Bound states of a waveguide junction with four leads

← A · B → · · ·
· C · D · · · ·
← E F G H I J K
· · L M N · · ·
O P Q · · · · ·
↓ · · · · · · ·

A to Q are unit squares. Each arrow continues its row or column to infinity. With hard walls, bound the eigenvalues λₙ of −∇² below the continuum.

Bounds are rounded outwards (lower ones down, upper ones up). Gaps and binding energies come from the printed numbers.

The leads are 1 wide, so the continuum's edge is π² = 9.869604. Hersch's method gives each shared border its own number p, and adds p∫ψ² over that border to the energy on one side and −p∫ψ² on the other, which changes nothing in total. Each piece then separates into intervals with these Robin coefficients at their ends (∞ at walls), and λ₁ is at least the lowest piece's level. The table gives each interval's two coefficients and its ground state, with rounded constants and coordinates measured within the piece, and adds up the exact levels, each rounded down.

piece | x ends: ground state | y ends: ground state | level ≥
A | (2.65, ∞): sin(2.40(1−x)) | (−1.8, ∞): sinh(1.68(1−y)) | 5.78 − 2.82 = 2.96
B | (∞, 2.65): sin(2.40x) | (−1.8, ∞): sinh(1.68(1−y)) | 5.78 − 2.82 = 2.96
C | (∞, ∞): sin(πx) | (−2.6, 1.8): cosh(2.61(1−y) + 0.85) | 9.86 − 6.79 = 3.07
D | (∞, ∞): sin(πx) | (−2.6, 1.8): cosh(2.61(1−y) + 0.85) | 9.86 − 6.79 = 3.07
E | (2.65, −1.7): sinh(1.67x + 0.74) | (∞, 2.6): sin(2.40y) | −2.80 + 5.74 = 2.94
F | (1.7, −0.7): sinh(0.378x + 0.23) | (0.3, ∞): sin(1.74(1−y)) | −0.15 + 3.03 = 2.88
G | (0.7, 0.8): cos(1.15x − 0.55) | (0.1, 2.6): sin(1.22(1−y) + 0.44) | 1.32 + 1.47 = 2.79
H | (−0.8, 2.6): sinh(0.419(1−x) + 0.16) | (0.4, ∞): sin(1.79(1−y)) | −0.18 + 3.20 = 3.02
I | (−2.6, 2.6): exp(−2.6x) | (∞, ∞): sin(πy) | −6.76 + 9.86 = 3.10
J | (−2.6, 2.6): exp(−2.6x) | (∞, ∞): sin(πy) | −6.76 + 9.86 = 3.10
K | (−2.6, ∞): sinh(2.57(1−x)) | (∞, ∞): sin(πy) | −6.61 + 9.86 = 3.25
L | (∞, −0.1): sin(1.50x) | (1.8, −0.3): sin(0.794y + 0.42) | 2.26 + 0.63 = 2.89
M | (0.1, 0.5): cos(0.734x − 0.14) | (∞, −0.1): sin(1.50y) | 0.53 + 2.26 = 2.79
N | (−0.5, ∞): sin(1.17(1−x)) | (∞, −0.4): sin(1.26y) | 1.35 + 1.59 = 2.94
O | (∞, −1.8): sinh(1.68x) | (2.65, ∞): sin(2.40(1−y)) | −2.82 + 5.78 = 2.96
P | (1.8, −2.6): cosh(2.61x + 0.85) | (∞, ∞): sin(πy) | −6.79 + 9.86 = 3.07
Q | (2.6, ∞): sin(2.40(1−x)) | (∞, −1.8): sinh(1.68y) | 5.74 − 2.82 = 2.92

The leads at A, B, E and O, with p = −2.65, have π² − 2.65² ≥ 2.84. So λ₁ ≥ 2.79.

Cutting off a lead 1.5 widths down with a Robin wall of coefficient κ leaves a tail that costs at least its threshold minus κ². So λₙ is at least the smaller of that and the cut region's n-th level, which finite elements bound by Lehmann–Goerisch. The same functions, with tails that decay at the rate κ, give upper bounds. Binding is the edge minus the upper bound.

n | κ | lower | upper | binding/edge | gap/binding
1 | 2.603 | 3.09239 | 3.09241 | 68.7% | 0.00030%
2 | 1.978 | 5.95481 | 5.95488 | 39.7% | 0.0018%
3 | 1.409 | 7.88178 | 7.88207 | 20.1% | 0.015%
4 | 1.203 | 8.42073 | 8.42136 | 14.7% | 0.044%
5 | 0.9016 | 9.05626 | 9.05642 | 8.24% | 0.020%
6 | 0.7071 | 9.36924 | 9.36942 | 5.07% | 0.036%
7 | 0.6574 | 9.43715 | 9.43724 | 4.38% | 0.021%

Neumann cuts at the arrows' tails leave level 8 at or above 9.875, so exactly seven levels lie below the edge. The maps give the trial probabilities in percent (uncertified), with the sign of ψ, or ± where both signs matter.

n = 1, with under 1% in the leads:
 · <1  · <1  ·  ·  ·  ·
 · <1  ·  1  ·  ·  ·  ·
 · <1 12 33 10 <1 <1 <1
 ·  · 11 25  8  ·  ·  ·
<1 <1 <1  ·  ·  ·  ·  ·

n = 2, with under 1% in the leads:
  ·  <1   ·  <1   ·   ·   ·   ·
  ·  −1   ·  <1   ·   ·   ·   ·
  ·  −4 −20  ±8 +22  +1  <1  <1
  ·   · −20  ±7 +15   ·   ·   ·
 <1  <1  −2   ·   ·   ·   ·   ·

n = 3, with 9% in the leads:
  ·  +3   ·  <1   ·   ·   ·   ·
  · +15   ·  <1   ·   ·   ·   ·
  · +47  +7  ±1  +2  +1  <1  <1
  ·   ·  −6  −4  +1   ·   ·   ·
 <1  −1  −3   ·   ·   ·   ·   ·

n = 4, with 3% in the leads:
  ·  −1   ·  +4   ·   ·   ·   ·
  ·  −2   · +12   ·   ·   ·   ·
  ·  −3  +4 +24  ±3  −1  <1  <1
  ·   · −11  −6  −8   ·   ·   ·
 −2  −5 −11   ·   ·   ·   ·   ·

n = 5, with 21% in the leads:
  ·  <1   · +11   ·   ·   ·   ·
  ·  <1   ·  +8   ·   ·   ·   ·
  ·  <1  <1  +3  +1  <1  <1  <1
  ·   ·  ±1  −2  −1   ·   ·   ·
+26 +18  +8   ·   ·   ·   ·   ·

n = 6, with 35% in the leads:
  · +34   ·  +6   ·   ·   ·   ·
  ·  +9   ·  +2   ·   ·   ·   ·
  ·  −2  −3  <1  −1  <1  <1  <1
  ·   ·  +1  +2  <1   ·   ·   ·
 −4  −1  <1   ·   ·   ·   ·   ·

n = 7, with 36% in the leads:
  ·  −9   · +22   ·   ·   ·   ·
  ·  −2   ·  +5   ·   ·   ·   ·
  ·  +1  ±1  −4  +1  +1  <1  <1
  ·   ·  +3  ±1  +1   ·   ·   ·
 −9  −2  +2   ·   ·   ·   ·   ·